2 + 4 + 4 unequal charges on the sphere S² with the inverse-cube repulsion 1/r³

10 classical particles lie on the unit sphere in ℝ³: 2 of kind A with charge q = 1, 4 of kind B with charge q = 2 and 4 of kind C with charge q = 3. A pair at chord distance r has the energy qq′ times 1/r³. Enclose the lowest total energy E₀.

Bounds are rounded outwards (lower ones down, upper ones up). Unless stated otherwise, gaps come from the printed bounds, and shares of the gap are rounded so that they add up.

With t = x·y = 1 − r²/2, two unit charges have f(t) = 1/(2 − 2t)^(3/2). The zonal polynomials of S² are P₁ = t, P₂ = (3t² − 1)/2, P₃ = (5t³ − 3t)/2, P₄ = (35t⁴ − 30t² + 3)/8, … By the addition theorem, Σ_ij z_i z_j P_k(t_ij) ≥ 0 for any weights z.

First take z = q. Then any h = Σ c_k P_k ≤ f with c₁, c₂, … ≥ 0 gives E₀ ≥ [484c₀ − 54h(1)]/2, as Σq = 22 and Σq² = 54. That is the Delsarte–Yudin problem for M = 242/27 ≈ 8.963 equal particles. If their low multipoles vanished, a particle's partners would have Σ t^j = M⟨t^j⟩ − 1, with the uniform average ⟨t^j⟩, that is −1, 1.9877, −1, 0.7926, … The best h of degree m touches f at the nodes t of their Gauss or Radau rule, with weights w, and proves 27 Σ w f. The table uses the unrounded t and w.
m | t (w) | f(t) | lower bound
1 | −0.126 (7.96) | 0.2961 | 63.6
2 | −1 (1.86), 0.142 (6.1) | 0.1250, 0.4447 | 79.5
3 | −0.691 (3.36), 0.288 (4.6) | 0.1608, 0.5885 | 87.67

A single h touches f at the same t for all pairs, whatever their charges. Instead give pairs of the kinds a and b their own h_ab = c_ab + Σ G_k[a, b] P_k ≤ f. If the matrices G_k are positive semidefinite, each multipole term T_k = ½ Σ_ij q_i q_j G_k[a_i, a_j] P_k(t_ij) is nonnegative, and E is a constant plus Σ_pairs qq′(f − h_ab) + Σ T_k. A certificate of degree 3, checked in interval arithmetic, is
h_AA = 0.73 + 1.444 P₁ + 1.211 P₂ + 0.727 P₃
h_AB = 0.7031 + 1.219 P₁ + 0.926 P₂ + 0.457 P₃
h_AC = 0.6683 + 1.068 P₁ + 0.746 P₂ + 0.322 P₃
h_BB = 0.6582 + 1.031 P₁ + 0.709 P₂ + 0.289 P₃
h_BC = 0.6183 + 0.903 P₁ + 0.571 P₂ + 0.203 P₃
h_CC = 0.5775 + 0.791 P₁ + 0.46 P₂ + 0.143 P₃
The G_k pass an exact positivity test, with determinants 1.9×10⁻⁷, 1.2×10⁻⁷, 2.3×10⁻⁷. The constant is qq′c_ab for each pair, less ½q² Σ_k G_k[a, a] for each particle:
E₀ ≥ 1 × 0.73 + 16 × 0.7031 + 24 × 0.6683 + 24 × 0.6582 + 96 × 0.6183 + 54 × 0.5775 − 1 × 3.382 − 8 × 2.029 − 18 × 1.394 = 89.6514.

Semidefinite programs give the best certificates. The middle columns are the dual optimum's nearest shell with at least 0.05 partners, as t (partners), and are uncertified.
degree | A around A | A around B | A around C | B around B | B around C | C around C | lower bound | seconds
1 | 0.013 (1) | −0.035 (2) | −0.08 (2) | −0.084 (3) | −0.132 (4) | −0.181 (3) | 63.8 | 0.1
2 | 0.34 (0.81) | 0.273 (1.05) | 0.211 (1.87) | 0.2 (2.34) | 0.132 (3.25) | 0.057 (2.01) | 80.2 | 0.2
3 | 0.557 (0.9) | 0.47 (0.46) | 0.39 (1.49) | 0.369 (2.26) | 0.275 (2.17) | 0.168 (1.75) | 89.69 | 0.2
4 | 0.627 (0.18) | 0.52 (0.75) | 0.425 (1.22) | 0.393 (1.27) | 0.28 (2.68) | 0.152 (1.45) | 90.697 | 0.3
5 | 0.62 (0.18) | 0.513 (0.66) | 0.428 (1.31) | 0.387 (1.48) | 0.282 (2.56) | 0.164 (1.43) | 90.715 | 0.4
9 | 0.605 (0.05) | 0.51 (0.93) | 0.433 (1.1) | 0.387 (0.96) | 0.286 (2.8) | 0.161 (1.34) | 90.795 | 0.8
16 | −0.484 (0.17) | 0.51 (0.93) | 0.433 (1.1) | 0.387 (0.96) | 0.286 (2.8) | 0.161 (1.34) | 90.795 | 1.3

The best of 800 numerical descents (point group C4v) has its nearest pairs in these ranges (up to four in a row).
pairs | t (partners) | energy of all such pairs
A around A | −1 (1) | 0.12500
A around B | 0.54 (1), −0.54 (1) | 10.55103
A around C | 0.42 (1), −0.42 (1) | 12.22405
B around B | 0.29 (2), −0.42 (1) | 11.16951
B around C | 0.31 (2), −0.77 (2) | 36.76796
C around C | 0.18 (2), −0.64 (1) | 20.19349
So 90.795 ≤ E₀ ≤ 91.032. Relative to the upper bound, the gap is 3.7% with a single h of degree 3, and with matrices 30% at degree 1, 12% at 2, 1.5% at 3, 0.37% at 4, 0.35% at 5, 0.26% at 9 and 0.26% at 16.

From unrounded values, the last gap comes from f − h on BB pairs (46%), f − h on AB pairs (13%), T₃ (10%), f − h on BC pairs (6%) and other terms, each no larger (25% in all). In the degree-16 certificate, the top eigenvectors of G₁, G₂, …, times the charges, weight a C 2.14, 1.72, 1.29, 0.76, −0.33 times as much as an A, against the charge ratio 3.